Is there a gap in a weighted Fredkin chain?

Each site of an infinite chain has the states |u⟩, |d⟩, and H = Σhᵢ, where hᵢ acts on 3 consecutive sites as P₁ + P₂ + P₃, with orthogonal projectors on
P₁: |udu⟩ − 3|uud⟩
P₂: |dud⟩ − 4|udd⟩
P₃: the span of |duu⟩, |ddu⟩
Bound Δ, the infimum of the positive spectrum over all finite defects and domain walls between zero-energy states.

All bounds are rounded outwards (lower ones down, upper ones up). The percentage width comes from the printed bounds, as does the percentage after “at least”, which is rounded down.

The moves conserve the count N(d). Up to period 3, the repeating patterns on which no term acts are u and d.

Upper bounds. H maps a finite defect in such patterns only to other shapes and positions of it, and any positive level among these is at least Δ (z is the Bloch phase per step, tried at ±1). A search of hundreds of defects for low levels gave these examples:
- …ddd uuu… cannot move. On it H = 2.
- …ddd u ddd… only hops, in steps of 1. On it 17H = 34 − 4z − 4z⁻¹. At z = 1 this is 26/17.
- …uuu d uuu… only hops, in steps of 1. On it 10H = 20 − 3z − 3z⁻¹. At z = 1 this is 7/5.
- …uuu ddd… reaches more than 1000 shapes. Keeping 3, 10, 40, 200, 1000 of them, always adding the narrowest neighbour (widths up to 3, 5, 7, 9, 11), and minimizing ⟨H²⟩/⟨H⟩, which ignores zero modes, gives Δ ≤ 1.39, 1.35, 1.35, 1.35, 1.35.

On 4 sites, h₁+h₂ splits the strings on which it acts into connected classes:
uuud uudu uduu: [[9,−3,0], [−3,10,−3], [0,−3,11]]/10, characteristic polynomial (x − 1)(100x² − 200x + 81), eigenvalues (10 − √19)/10, 1, (10 + √19)/10
uudd udud: [[313,−91], [−91,27]]/170, characteristic polynomial 170x² − 340x + 1, eigenvalues 0.00295, 2.00
uddu duud dudu: [[330,0,−40], [0,323,−51], [−40,−51,27]]/170, characteristic polynomial (x − 2)(85x² − 170x + 13), eigenvalues (85 − 6√170)/85, (85 + 6√170)/85, 2
uddd dudd ddud: [[16,−4,0], [−4,17,−4], [0,−4,18]]/17, characteristic polynomial (x − 1)(289x² − 578x + 256), eigenvalues (17 − √33)/17, 1, (17 + √33)/17
duuu (and 1 more with this spectrum): 1
dduu: 2

On 5 sites, h₁+h₂+h₃ has these lowest classes:
uuuud uuudu uuduu uduuu: [[9,−3,0,0], [−3,10,−3,0], [0,−3,20,−3], [0,0,−3,11]]/10, characteristic polynomial (x − 1)(50x³ − 200x² + 236x − 81), eigenvalues 0.612, 1, 1.22, 2.17
uuudd uudud uuddu uduud ududu: [[313,−91,0,0,0], [−91,180,0,−51,0], [0,0,483,0,−91], [0,−51,0,340,−51], [0,0,−91,−51,44]]/170, eigenvalues 0.104, 0.736, 1.97, 2.24, …
uuddd ududd uddud duudd dudud: [[313,−91,0,0,0], [−91,187,−40,0,0], [0,−40,340,0,−40], [0,0,0,483,−91], [0,0,−40,−91,37]]/170, eigenvalues 0.0838, 0.786, 1.98, 2.20, …
udduu duuud duudu duduu: [[500,0,0,−40], [0,323,−51,0], [0,−51,340,−51], [−40,0,−51,197]]/170, characteristic polynomial 1700x⁴ − 13600x³ + 39037x² − 47348x + 20292, eigenvalues 1.03, 1.70, 2.30, 2.97
udddd duddd ddudd dddud: [[16,−4,0,0], [−4,17,−4,0], [0,−4,34,−4], [0,0,−4,18]]/17, characteristic polynomial (x − 1)(289x³ − 1156x² + 1396x − 512), eigenvalues 0.711, 1, 1.18, 2.11
duuuu (and 1 more with this spectrum): 1

A short certificate, checked exactly, is M = 0.45{h₁,h₂} + 0.26{h₂,h₃} + 0.29{h₃,h₄} + {h₂,h₄} + {h₁,h₄} + ΣᵢΣ_P aᵢ(P) Pᵢ ≥ 0, where h = ΣP:
projector | a₁, a₂, a₃, a₄ | 1 − Σa
P₁ | 0.02, 0.4, 0.05, 0.36 | 0.17
P₂ | 0.25, 0.15, 0.39, 0.04 | 0.17
P₃ | 0.01, 0.1, 0.7, 0.02 | 0.17
The anticommutators have total weight 1 at each distance up to 3, as in H², and farther terms commute and have products ≥ 0. So the translates of M add up to at most H² − 0.17H, and Δ ≥ 0.17.

Lower bounds. Let εₘ be the least nonzero level of m consecutive terms with open ends. Terms more than 2 apart commute, so their products are ≥ 0, and ‖h‖ ≤ 1. Squaring the block and adding its translates, as Knabe did, then gives Δ ≥ (mεₘ − 2²)/(m − 2), which no length below makes positive. More flexibly, a semidefinite program makes Σᵢⱼhᵢhⱼ/(m − |i − j|) − γΣhᵢ/m + Y⊗1 − 1⊗Y ≥ 0 on the block, where Y acts on the excited states of m − 1 terms, within each class of strings that they connect. Over all translates Y cancels and only distant products are missing, so H² ≥ γH and Δ ≥ γ.
m | largest matrix | εₘ ≥ | in the class of | unknowns in Y | γ | seconds
3 | 5 | 0.0838 | uuddd | 24 | fails (≈ −0.31) | 0.02
4 | 9 | 0.1077 | uuuddd | 74 | 0.266 | 0.05
5 | 14 | 0.1647 | uuudddd | 230 | 0.360 | 0.08
6 | 28 | 0.1895 | uuuudddd | 762 | 0.429 | 0.2
7 | 48 | 0.2457 | uuuuddddd | 2576 | 0.524 | 3
8 | 90 | 0.2704 | uuuuuddddd | – | not run | 0.05
9 | 165 | 0.3266 | uuuuudddddd | – | not run | 0.1

What mattered at m = 6. Each version of that inequality is limited by a worst block state (uncertified), whose products at distance 0, 1, … add up to about the best γ, in units of its energy. With Y = 0 it has 8, 10, 37, 25, 18, 2% of its energy on successive terms, whereas Y forces equal shares.
version | % of its energy in the leading parts of h | products by distance | γ
Y = 0 | P₃: 56, P₁: 35, P₂: 9 | 1.000, −0.381, −1.011, 0.371, 0.013, 0.002 | none
no products beyond distance 2 | P₃: 61, P₁: 31, P₂: 8 | 1.000, −0.493, −0.817 | none
full | P₃: 51, P₁: 37, P₂: 12 | 1.000, −0.425, −0.832, 0.544, 0.077, 0.065 | 0.429

So 0.524 ≤ Δ ≤ 1.35, a width of 61% of the upper bound. The level ε₉ ≤ 0.3267, with 10, 14, 9, 16, 9, 16, 14, 11, 1% of its energy on successive terms, lies at least 37% below Δ: the ends put it inside the bulk gap.